The Hartree–Fock weight in N,N-dimethylaniline, from energy moments

N,N-Dimethylaniline, C₈H₁₁N, has the SMILES CN(C)c1ccccc1, whose order numbers its heavy atoms. Its heavy atoms are held planar, with these (x, y, z) in Å and their images under x → −x and y → −y: C1 (0, 1.26, −2.05), N2 (0, 0, −1.32), C4 (0, 0, 0.06), C5 (0, 1.21, 0.80), C6 (0, 1.20, 2.19), C7 (0, 0, 2.91), H on C1 (−0.89, 1.86, −1.82), H on C1 (0, 1.05, −3.12). The other hydrogens lie on the outer bisectors, with C–H = 1.09 Å. π means odd in x. Ĥ is the Coulomb Hamiltonian of 8 of its 12 valence π electrons (58 electrons in all are frozen) in 8 orbitals: π₃² π₄² π₅² π₆² of Hartree–Fock (RHF) in 6-31G, and the lowest 4 of the 5 virtual π combinations closest to the STO-3G space. Its rounded integrals define a finite-basis problem, not the continuum one. Energies are in mEh, with totals counted from E(RHF) = −363.640 Eh. The Fock levels are π₃ −495 (19% on C4), π₄ −400 (33% on N2), π₅ −328 (26% each on C5 and C9), π₆ −268 (27% on N2), π₇ 247 (26% each on C6 and C8), π₈ 254 (36% on C4), π₉ 470 and π₁₀ 652 (53% on H). Percentages are uncertified weights of orbitals on atoms (all H together) and, below, of vectors in excitations i → a of the RHF determinant (only the largest are listed).

ψ is the lowest of 900 ¹A₁ states (in C₂v), with energy E₀. Bound w = |⟨Φ|ψ⟩|², for the RHF determinant Φ, from its Lanczos coefficients a_k (diagonal) and b_k, which encode its energy moments, and a sharp floor under the second level. Bounds are rounded outwards. Widths are taken from the printed bounds; other table entries, intermediate steps and diagnostics use unrounded values.

As exceptions, (V/D)², the share of the variance and the share of the slack come from the printed numbers.

The second ¹A₁ level (74% π₆ → π₈), rounded down, is β = 269. A verified Cholesky factorization of Ĥ − β plus a rank-one term proves that only ψ lies below it (this step needs the whole matrix, and is not timed below). So w is Φ's whole weight below 269. These are the heaviest excitations in ψ, each with the norm V and mean energy D of its part of ĤΦ, and the first-order weight (V/D)² (all uncertified):
excitation | coupling V | energy D | (V/D)² | weight in ψ
π₅ π₆ → π₇ π₈ | 83 | 725 | 0.013 | 0.019
π₅² → π₇² | 82 | 663 | 0.015 | 0.017
π₆² → π₈² | 60 | 652 | 0.0085 | 0.010
π₃ π₅ → π₇ π₉ | 75 | 1195 | 0.0039 | 0.0091
π₃ π₆ → π₈ π₉ | 57 | 1171 | 0.0024 | 0.0062

Their V² make up 51% of the variance, b₁² = 226.48². With a₁ = 0, Cantelli's inequality gives w ≥ 269²/(269² + 226.48²) ≈ 0.585. Next, a₂ = 856.80, so the Ritz values are 428.4 ∓ √(428.4² + 226.48²) = −56.18 and 912.98. As E₀ is below the first, averaging (Ĥ − 912.98)² in Φ gives w ≤ (226.48² + 912.98²)/969.16² ≈ 0.943 (Gauss). For the other side, the pivots of the Lanczos matrix minus β start from d₁ = −269, with d₂ = 856.80 − 269 + 226.48²/269 = 778.5. Closing the chain with a* = β + b₂²/d₂ = 269 + 398.14²/778.5 = 472.6 makes β an eigenvalue, with the levels −79.1, 269 and 1139.5 (Gauss–Radau) and the lowest eigenvector (1, −0.3492, 0.2520). No spectrum with these moments has less weight below β (Chebyshev–Markov–Stieltjes), so w ≥ 1/(1 + 0.3492² + 0.2520²) ≈ 0.843.

Repeating this for 8 steps (3 ms to find a_k and b_k), the lowest levels also enclose E₀ (Lehmann, Ritz). The last column uses the uncertified w = 0.90776:
k | a_k | b_k | d_k | a* | E₀ ≥ | E₀ ≤ | w ≥ | w ≤ | width/(1 − w)
1 | 0 | 226 | −269 | 78 | −190.7 | 0 | 0.585 | 1 | 4.5
2 | 857 | 398 | 778 | 473 | −79.1 | −56.1 | 0.843 | 0.943 | 1.1
3 | 1245 | 641 | 772 | 802 | −69.5 | −64.1 | 0.887 | 0.920 | 0.36
4 | 1784 | 715 | 982 | 789 | −67.3 | −66.0 | 0.9017 | 0.9111 | 0.10
5 | 1952 | 872 | 1163 | 923 | −66.70 | −66.38 | 0.9058 | 0.9088 | 0.033
6 | 2642 | 1124 | 1719 | 1005 | −66.540 | −66.456 | 0.90735 | 0.90821 | 0.0093
7 | 2260 | 1184 | 1255 | 1385 | −66.510 | −66.480 | 0.90766 | 0.90800 | 0.0037
8 | 2139 | 967 | 753 | 1511 | −66.5036 | −66.4936 | 0.90773 | 0.90787 | 0.0015

At k = 3, 63% of the slack is in the lower bound, whose spectrum puts 0.064 at 269. The true second level has 0.0028, and the heaviest excited levels have 0.013 at 451 (33% π₃ → π₈), 0.032 at 479 (23% π₅ π₆ → π₇ π₈) and 0.0048 at 1005 (13% π₃ π₅ → π₇ π₉), uncertified. Lowering β to 101 or 1 would leave w ≥ 0.820 or 0.550. Knowing E₀ = −66.50 would give Eckart's w ≥ 269/335.50 ≈ 0.801, and Gordon's w ≤ 1/(1 + (66.50/226.48)²) ≈ 0.921, and then [0.894, 0.911] at k = 2, [0.9046, 0.9083] at k = 3 and [0.90711, 0.90792] at k = 4.